Temple and Schur bounds for Mn₄ as a square

All 4 sites are Mn³⁺ (s = 2). H = Σ J Sᵢ·Sⱼ over 4 bonds (model values, cm⁻¹):
J = 10 on 1–4, 3–4
J = 9 on 2–3
J = 8 on 1–2
Bound E(S), the lowest energy of total spin S, and find the ground state's spin.

Bounds are rounded outwards (lower ones down, upper ones up), and the squared elements w and the terms of Schur's sum are rounded up. Errors and differences come from the printed numbers.

With S(…) summing spins, H is H₀ = 9 S(1,3)·S(2,4) plus V = −S₁·S₂ + S₁·S₄ + S₃·S₄. If S(1,3) and S(2,4) have spins a and b, H₀ has Kambe's levels ε = −4.5 a(a+1) − 4.5 b(b+1) + 4.5 S(S+1). Piece by piece,
  S₄·S(1,3) ≥ −2×(4 + 1) = −10
  −S₁·S₂ ≥ −2×2 = −4
So V ≥ −10 − 4 = −14.

By Weyl, a sector's nth level is at least its nth ε − 14; ρ is this bound for n = 2. Its first Kambe state has ⟨H⟩ = η ≥ E, where each bond of V adds J × projection factors × the dot product of the groups it joins. V's squared elements w to other states follow from 6j symbols, and only nonzero ones are listed. Temple gives E ≥ η − Σw/(ρ − η) if η < ρ. The Schur complement gives E ≥ L if L < ρ and Σ w/(ε − 14 − L) ≤ η − L.

S = 0, 5 multiplets: (a, b) = (4, 4) at ε = −180, (3, 3) at −108, (2, 2) at −54, (1, 1) at −18, …
  η = −180 − 1×(1/2)×(1/2)×(−20) + 1×(1/2)×(1/2)×(−20) + 1×(1/2)×(1/2)×(−20) = −185, and ρ = −122.
  To (3, 3) at −108: w = (−1 − 1 + 1)²×9/7 < 1.286
  Temple: E ≥ −185 − 1.286/63 ≥ −185.0205.
  Schur: L = −185.0205 works, as 1.286/63.0205 ≤ 0.02041 ≤ 0.0205.

S = 1, 12 multiplets: (a, b) = (4, 4) at ε = −171, (3, 4) at −135, (4, 3) at −135, (3, 3) at −99, …
  η = −171 − 1×(1/2)×(1/2)×(−19) + 1×(1/2)×(1/2)×(−19) + 1×(1/2)×(1/2)×(−19) = −175.75, and ρ = −149.
  To (3, 4) at −135: w = (−1 + 1 − 1)²×5/16 = 0.3125
  To (4, 3) at −135: w = (−1 − 1 − 1)²×5/16 = 2.8125
  To (3, 3) at −99: w = (−1 − 1 + 1)²×135/112 < 1.206
  Temple: E ≥ −175.75 − 4.331/26.75 ≥ −175.9120.
  Schur: L = −175.8855 works, as 0.3125/26.8855 + 2.8125/26.8855 + 1.206/62.8855 ≤ 0.01163 + 0.10462 + 0.01918 = 0.13543 ≤ 0.1355.

Diagonalization certifies −185.0173779 ≤ E(0) ≤ −185.0173778. Errors from that upper end, relative to η − E ≈ −185 + 185.0173778 = 0.0173778, with Schur and Ritz keeping the lowest Kambe states exactly:
  Weyl: ≥ −194 (51690%)
  Temple: ≥ −185.0205 (18%)
  1 state: ≥ −185.0205 (18%), ≤ −185 (100%)
  2 states: ≥ −185.0173787 (<0.01%), ≤ −185.0173704 (0.043%)

For other spins Weyl gives E(2) ≥ −167 from (4, 4), E(3) ≥ −140 from (4, 4), E(4) ≥ −104 from (4, 4), and no less for the rest. So S = 0 is lowest, by between −175.8855 + 185.0173778 = 9.1318778 and −175.75 + 185.0173779 = 9.2673779 cm⁻¹.